Slowest relaxation of recombination at two loci

N particles react by
A + E ⇌ B + D, k = 2 forward, 3 back
A + F ⇌ C + D, k = 2 forward, 1 back
B + F ⇌ C + E, k = 3 forward, 1 back
at rates k·nn′/N, or k·n(n − 1)/N for like reactants. Bound the master equation's least nonzero decay rate Δ, over all compositions, as N → ∞.

All bounds are rounded outwards (lower ones down, upper ones up). The percentage width comes from the printed bounds.

Write dp/dt = −Hp/N. Detailed balance holds at A:B:C:D:E:F = 1:1:1:2:3:1, so H is similar to a sum of positive terms hᵢⱼ, one for each pair of particles. It conserves n(B) + n(C) − n(D), n(B) + n(E) and n(C) + n(F). Two particles: H = [[2,−3], [−2,3]] on AE,BD; H = [[2,−1], [−2,1]] on AF,CD; H = [[3,−1], [−3,1]] on BF,CE; and H = 0 on any other pair. So a pair term has norm 5.

Upper bounds. The fractions obey a′ = −2ae − 2af + 3bd + cd, b′ = 2ae − 3bd − 3bf + ce, c′ = 2af + 3bf − cd − ce, d′ = 2ae + 2af − 3bd − cd, e′ = −2ae + 3bd + 3bf − ce, f′ = −2af − 3bf + cd + ce. Near an equilibrium, linear observables are eigenfunctions up to an error of order 1/√N, so each nonzero eigenvalue x of the linearized dynamics is at least Δ. Among the species present, its matrix is minus the Jacobian. For absent species it is instead minus the rate matrix of one such particle in that background, which counts as lost when a reaction leaves two of them. A search for equilibria with low x gave these examples. By composition A:B:C:D:E:F,
0:0:1:0:0:0 has [[0,0,0,0,0,0], [0,0,0,0,0,0], [0,0,0,0,0,0], [0,0,0,1,0,0], [0,0,0,0,1,0], [0,0,0,0,0,0]], x⁴(x − 1)² = 0, so Δ ≤ 1.
0:0:0:1:0:0 has [[0,0,0,0,0,0], [0,3,0,0,0,0], [0,0,1,0,0,0], [0,0,0,0,0,0], [0,0,0,0,0,0], [0,0,0,0,0,0]], x⁴(x − 1)(x − 3) = 0, so Δ ≤ 1.
0:0:0:0:1:0 has [[2,0,0,0,0,0], [0,0,0,0,0,0], [0,0,1,0,0,0], [0,0,0,0,0,0], [0,0,0,0,0,0], [0,0,0,0,0,0]], x⁴(x − 1)(x − 2) = 0, so Δ ≤ 1.
0:0:0:1:1:0 has [[2,−3,0,0,0,0], [−2,3,0,0,0,0], [0,0,2,0,0,0], [0,0,0,0,0,0], [0,0,0,0,0,0], [0,0,0,0,0,0]]/2, x⁴(x − 1)(2x − 5) = 0, so Δ ≤ 1.
0:0:0:12:0:1 has [[2,0,−12,0,0,0], [0,39,0,0,0,0], [−2,0,12,0,0,0], [0,0,0,0,0,0], [0,0,0,0,0,0], [0,0,0,0,0,0]]/13, x⁴(13x − 14)(x − 3) = 0, so Δ ≤ 14/13.
0:0:0:12:108:1 has [[218,−36,−12,0,0,0], [−216,39,−108,0,0,0], [−2,−3,120,0,0,0], [0,0,0,0,0,0], [0,0,0,0,0,0], [0,0,0,0,0,0]]/121, x⁴(121x² − 377x + 258) = 0, so Δ ≤ 1.016.

Lower bounds. H² sums products of pair terms that coincide (≥ 0), share one particle (T) or are disjoint (R ≥ 0). If T + tR ≥ κH for n particles and some fixed t, averaging over the n-subsets of N particles gives T + tR(n − 3)/(N − 3) ≥ κH(N − 2)/(n − 2). For large N the left side is at most H², so Δ ≥ κ/(n − 2). For n = 3, κ is the least generalized eigenvalue away from the zero mode. On the classes of connected states on which H acts, leaving out repeated spectra:
AAE,ABD: H = [[4,−3], [−4,3]], T = [[8,−6], [−8,6]], κ = 2
ABE,BBD: H = [[2,−6], [−2,6]], T = [[6,−18], [−6,18]], κ = 3
ABF,ACE,BCD: H = [[5,−1,−1], [−3,3,−3], [−2,−2,4]], T = [[12,−2,−3], [−6,4,−3], [−6,−2,6]], 3κ² − 11κ + 9 = 0, κ = (11 − √13)/6
ACF,CCD: H = [[2,−2], [−2,2]], T = [[2,−2], [−2,2]], κ = 1
AEF,BDF,CDE: H = [[4,−3,−1], [−2,6,−1], [−2,−3,2]], T = [[8,−12,0], [−8,18,−2], [0,−6,2]], 3κ² − 12κ + 8 = 0, κ = (6 − 2√3)/3
So Δ ≥ 0.845.
For n = 4, t = 1, κ is the least generalized eigenvalue away from the zero mode. On the worst classes of connected states on which H acts, leaving out repeated spectra:
AAAE,AABD: H = [[6,−3], [−6,3]], T + R = [[24,−12], [−24,12]], κ = 4
AABF,AACE,ABCD: H = [[7,−1,−1], [−3,5,−3], [−4,−4,4]], T + R = [[32,−4,−5], [−12,16,−9], [−20,−12,14]], 4κ² − 31κ + 58 = 0, κ = (31 − √33)/8
AACF,ACCD: H = [[4,−2], [−4,2]], T + R = [[12,−6], [−12,6]], κ = 3
AAEF,ABDF,ACDE,BCDD: H = [[8,−3,−1,0], [−4,8,−1,−2], [−4,−3,4,−6], [0,−2,−2,8]], T + R = [[48,−30,−6,12], [−40,50,0,−20], [−24,0,18,−36], [16,−20,−12,44]], 8κ³ − 125κ² + 600κ − 900 = 0, κ = 3.155
AAFF,ACDF,CCDD: H = [[8,−1,0], [−8,3,−4], [0,−2,4]], T + R = [[48,−8,4], [−64,16,−16], [16,−8,12]], κ² − 9κ + 16 = 0, κ = (9 − √17)/2
ABCF,ACCE,BCCD: H = [[5,−2,−2], [−3,4,−3], [−2,−2,5]], T + R = [[17,−6,−8], [−9,10,−6], [−8,−4,14]], 7κ² − 41κ + 58 = 0, κ = (41 − √57)/14
ABEF,ACEE,BBDF,BCDE: H = [[7,−2,−6,−1], [−3,6,0,−3], [−2,0,12,−1], [−2,−4,−6,5]], T + R = [[41,−14,−78,3], [−21,26,36,−15], [−26,8,108,−11], [6,−20,−66,23]], 15κ³ − 255κ² + 1245κ − 1877 = 0, κ = 3.512
ABFF,ACEF,BCDF,CCDE: H = [[10,−1,−1,0], [−6,5,−3,−2], [−4,−2,7,−2], [0,−2,−3,4]], T + R = [[74,−9,−11,4], [−54,21,−9,−6], [−44,−6,35,−10], [24,−6,−15,12]], 17κ³ − 247κ² + 1059κ − 1341 = 0, κ = 2.327
ACCF,CCCD: H = [[2,−3], [−2,3]], T + R = [[4,−6], [−4,6]], κ = 2
ADEF,BDDF,CDDE: H = [[4,−6,−2], [−2,9,−1], [−2,−3,3]], T + R = [[16,−42,−2], [−14,54,−4], [−2,−12,6]], 2κ² − 16κ + 23 = 0, κ = (8 − 3√2)/2
AEEF,BDEF,CDEE: H = [[6,−3,−1], [−4,6,−2], [−2,−3,3]], T + R = [[24,−18,0], [−24,27,−6], [0,−9,6]], 4κ² − 27κ + 36 = 0, κ = (27 − 3√17)/8
AEFF,BDFF,CDEF: H = [[6,−3,−1], [−2,9,−1], [−4,−6,2]], T + R = [[24,−24,−2], [−16,54,−5], [−8,−30,7]], 4κ² − 37κ + 76 = 0, κ = (37 − 3√17)/8
BBFF,BCEF,CCEE: H = [[12,−1,0], [−12,4,−4], [0,−3,4]], T + R = [[108,−12,4], [−144,24,−16], [36,−12,12]], κ² − 12κ + 24 = 0, κ = 6 − 2√3
So Δ ≥ 0.914.

Lower bounds on Δ as n grows. Knabe's version uses only the n-particle gap ε and the pair term's norm, and the other columns are κ/(n − 2):
n | largest matrix | gap ε of H ≥ | Knabe (ε − 5)/(n − 2) | t = 0 | t = 1 | t = 100 | seconds
3 | 3 | 4 | none | 0.845 | 0.845 | 0.845 | 0.09
4 | 4 | 5 | none | 0.914 | 0.914 | 0.914 | 0.3
5 | 5 | 6 | 1/3 | 0.946 | 0.946 | 0.946 | 0.5
7 | 8 | 8 | 3/5 | 0.966 | 0.966 | 0.966 | 1
10 | 14 | 11 | 3/4 | 0.978 | 0.978 | 0.978 | 4

So 0.978 ≤ Δ ≤ 1, a width of 2.2% of the upper bound. A worst state (uncertified) at n = 10, t = 100 has mean composition 2:1:8:38:49:2%, against 0:0:0:50:50:0% for the nearest tied best equilibrium above.